A Landau-level droplet of five spin-polarized fermions at L = 34 with V₁ and V₃ repulsion: bounds from smaller clusters

Five spin-polarized fermions in the plane are restricted to one Landau level, with orbitals of angular momentum 0, 1, 2, … and total angular momentum L = 34, which leaves 333 states. A pair of relative angular momentum m (odd) has the energy V_m = 1 at m = 1, 0.5 at m = 3 and 0 beyond. Bound the least interaction energy E.

Bounds are rounded outwards (lower ones down, upper ones up). Gaps come from the printed numbers.

The energy is Σ V_m n_m, where n_m ≥ 0 is the mean number of pairs with that m, so conditions on the n_m bound it from below. The m of the 10 pairs sum to 5/2 times the part of L that isn't in the centre of mass, so Σ m n_m ≤ 5·34/2 = 85, a mean m ≤ 17/2. That allows n₅ = 10, so it gives only E ≥ 0.

The guiding-centre structure factor at wave number √x is a mean square. Averaged over directions, that says S(x) = 2.5 exp(x/2) + Σ n_m L_m(x) ≥ 0, with Laguerre's L_m. With the first term rounded up, that optimum has S(0.7) ≈ 3.55 + 10·(−0.573) ≈ −2.2. Imposing it at 19 points up to x = 5 moves the optimum to n₅ ≈ 6.65, n₇ ≈ 1.30 and n₁₉ ≈ 2.06, and gains nothing.

Clusters give another bound. Let e_k(M) be the least energy of k particles with angular momentum M. Any k of the five have the same energy per pair as the whole, and a mean internal M ≤ 34(k − 1)/4, so the lower convex hull of e_k over all M ≤ 34 bounds that energy. Only M near the mean are listed, but the hull also takes in the others, bounded by diagonalization or by the hull for k − 1.
k = 3, mean M ≤ 17: the bound on e₃(15) is already 0, so there is no gain.
k = 4, mean M ≤ 51/2: for M = 21 to 30, e₄ ≥ 0.8592, 0.3893, 0.3893, 0.3893, 0.3893, 0.1125, 0.1125, 0.1092, 0.1092, 0. The hull rests on M = 22 and 26, so E ≥ (10/6)·[(1/8)·0.3893 + (7/8)·0.1125] ≥ 0.24.

From above, the best single configuration, in the orbitals 0, 7, 8, 9, 10, has n₁, n₃, …, n₁₅ ≈ 0.61, 2.06, 2.31, 1.03, 0.60, 0.59, 0.64, 0.91 and, from all its unrounded n_m, E ≤ 1.64. Diagonalization gives 0.39, 1.18, 3.06, 1.41, 0.79, 0.61, 0.49, 0.64 and E ≤ 0.98.
bound | largest matrix | E ≥ | gap/0.98 | time
pairs | 1 | 0.00 | 100% | –
pairs and S(x) | 1 | 0.00 | 100% | 10 ms
k = 3 | 40 | 0.00 | 100% | 20 ms
k = 4 | 169 | 0.24 | 76% | 50 ms

For L = 31 to 36, the best of these methods, rerun at each L, put E in [0.50, 1.34], [0.41, 1.15], [0.33, 1.13], [0.24, 0.98], [0.17, 0.77], [0.14, 0.77].